From density inequalities to an energy bound: Au¹³⁺

The gold ion Au¹³⁺ has 66 electrons and a fixed nucleus, with H = Σᵢ(−½∇ᵢ² − 79/rᵢ) + W (continuum, nonrelativistic, atomic units), where W sums 1/rᵢⱼ over 2145 pairs. A state with density ρ has kinetic energy T ≥ K∫ρ^(5/3) with K = 2.235 (Lieb–Thirring, with Frank, Hundertmark, Jex and Nam's constant), and ⟨W⟩ ≥ D(ρ) − C∫ρ^(4/3) with C = 1.68 (Lieb–Oxford), where D is the Hartree energy. Use them to bound Au¹³⁺'s lowest energy E.

Bounds are rounded outwards (lower ones down, upper ones up). Gaps and percentages come from the printed numbers.

The Hartree–Fock determinant [Kr] 4d¹⁰ 4f¹⁴ 5s² 5p⁴ ³P gives E ≤ −17813. It has T = 17813 against K∫ρ^(5/3) = 13219, and a repulsion 330 below its Hartree energy against the allowance C∫ρ^(4/3) = 720 (ρ spherically averaged). So Lieb–Thirring gives away 4594, or 26% of T, and Lieb–Oxford 390.

Without W, Lieb–Thirring gives E ≥ −1.471 × 79² × 66^(1/3) ≥ −37101, where the exact shells give −79²(2/2 + 8/8 + 18/18 + 32/32 + 6/50) ≥ −25713. To keep W, use D(ρ) ≥ ∫Vρ − D(σ), which drops D(ρ − σ) ≥ 0. Here σ is a sum of Gaussians of charges q and radii a, with the potential V = Σq erf(r/a)/r. Then E ≥ 66μ − D(σ) + ∫min[Kρ^(5/3) − Cρ^(4/3) − (79/r − V + μ)ρ], minimized over ρ at each point. With (q, a) = (1.3, 0.0084), (7.6, 0.04), (23, 0.13), (33.7, 0.38) and μ = −13, E ≥ −27340. That is still 1627 below the bare shells.

Instead, apply Lieb–Thirring only to a share ε of T, just to tame the concave term, and keep the rest exact. As f(ρ) = εKρ^(5/3) − Cρ^(4/3) ≥ −C²ρ/(4εK), that costs about εT + 66C²/(4εK) = 17813ε + 20.8/ε, which suggests ε ≈ 0.034. The full bound is best at ε = 0.033, which leaves 66 electrons in h = −0.4835∇² − 79/r + V − C²/(0.132K), a shift of about 9.57. Then (q, a) = (1.3, 0.011), (5.2, 0.043), (15.7, 0.12), (32.3, 0.35), (11.6, 0.72) gives D(σ) ≤ 6627.93 (the unrounded sum of self-energies near 61.3, 251, 819, 1189, 74.6 and cross terms near 172, 191, 135, 23.6, 723, 537, 94.4, 1547, 282, 528) and, per electron, the lower bounds 1s² −2763.83, 2s² −471.74, 2p⁶ −453.07, 3s² −122.80, 3p⁶ −114.21, 3d¹⁰ −98.32, 4s² −39.24, 4p⁶ −35.63, 4d¹⁰ −29.05, 4f¹⁴ −20.36, 5s² −20.24, 5p⁴ −19.01, so E ≥ −12087.94 − 6627.93 ≥ −18716.

A better line under f is a tangent to its convex envelope g, taken at the local value of σ: f(ρ) ≥ g(σ) + g′(σ)(ρ − σ). For ε = 0.048, g = f above ρ = (C/(2εK))³ = 480, where the determinant has about 17 electrons. Now h = −0.476∇² − 79/r + V + g′(σ), with (q, a) = (0.17, 0.0057), (1.2, 0.013), (5.3, 0.046), (15.3, 0.12), (33.7, 0.35), (10.4, 0.75). The tables give its terms at a few radii (adding V's parts as rounded), and then its filled levels beside the unscreened ones.

r | σ | V | g′(σ)
0.01 | 72900 | 17 + 87 + 128 + 144 + 109 + 16 = 501 | 218
0.03 | 8510 | 6 + 40 + 114 + 141 + 108 + 16 = 425 | 28.8
0.1 | 1020 | 2 + 12 + 53 + 116 + 106 + 16 = 305 | −4.43
0.3 | 74.5 | 0.6 + 4.0 + 17.7 + 51.0 + 87.0 + 14.9 = 175.2 | −6.58
1 | 0.788 | 0.2 + 1.2 + 5.3 + 15.3 + 33.7 + 9.8 = 65.5 | −6.58

subshell | electrons | −79²/(1.904n²) | determinant's orbital energy | level ≥
1s | 2 | −3278 | −2716 | −2666.06
2s | 2 | −819 | −467 | −460.67
2p | 6 | −819 | −448 | −445.03
3s | 2 | −364 | −119 | −119.33
3p | 6 | −364 | −110 | −111.72
3d | 10 | −364 | −94.1 | −97.13
4s | 2 | −205 | −33.5 | −36.29
4p | 6 | −205 | −29.7 | −32.91
4d | 10 | −205 | −22.8 | −26.55
4f | 14 | −205 | −13.5 | −17.90
5s | 2 | −131 | −12.0 | −17.39
5p | 4 | −131 | −10.7 | −16.21

With D(σ) ≤ 6626.97 (the unrounded sum of self-energies near 2.02, 44.2, 244, 778, 1294, 57.5 and cross terms near 16.2, 21.9, 24.4, 18.5, 2.66, 150, 172, 130, 18.8, 712, 571, 82.8, 1572, 236, 478) and ∫[σg′(σ) − g(σ)] ≤ 231.91, E ≥ −11689.68 − 6626.97 − 231.91 ≥ −18549. Other shares, with σ refitted, give:

ε | constant shift: E ≥ | tangent: E ≥ | gain
0.01 | −19748 | −19746 | 2
0.02 | −18886 | −18852 | 34
0.1 | −19639 | −18714 | 925
0.2 | −21964 | −19219 | 2745

Evaluating each step in the determinant splits the gap (uncertified):

step | constant, ε = 0.033 | tangent, ε = 0.048
Lieb–Oxford | 390 | 390
Lieb–Thirring on εT | 152 | 221
replacing f by a line | 347 | 114
D(ρ − σ) | 2 | 1
the rest (orbital relaxation, mesh and rounding) | 12 | 10

The pointwise, constant and tangent bounds miss the determinant by 53%, 5.1% and 4.1% of its energy. In the last, Lieb–Oxford causes 53% of the gap. The bound −18549 closes 91% of the bare shells' gap. Onsager's smearing, which needs no share of T, gives the best bound, E ≥ −18131. The pointwise, constant and tangent bounds took 0.9, 2 and 11 seconds, but the constant one started from the σ of Onsager's bound, which took 10.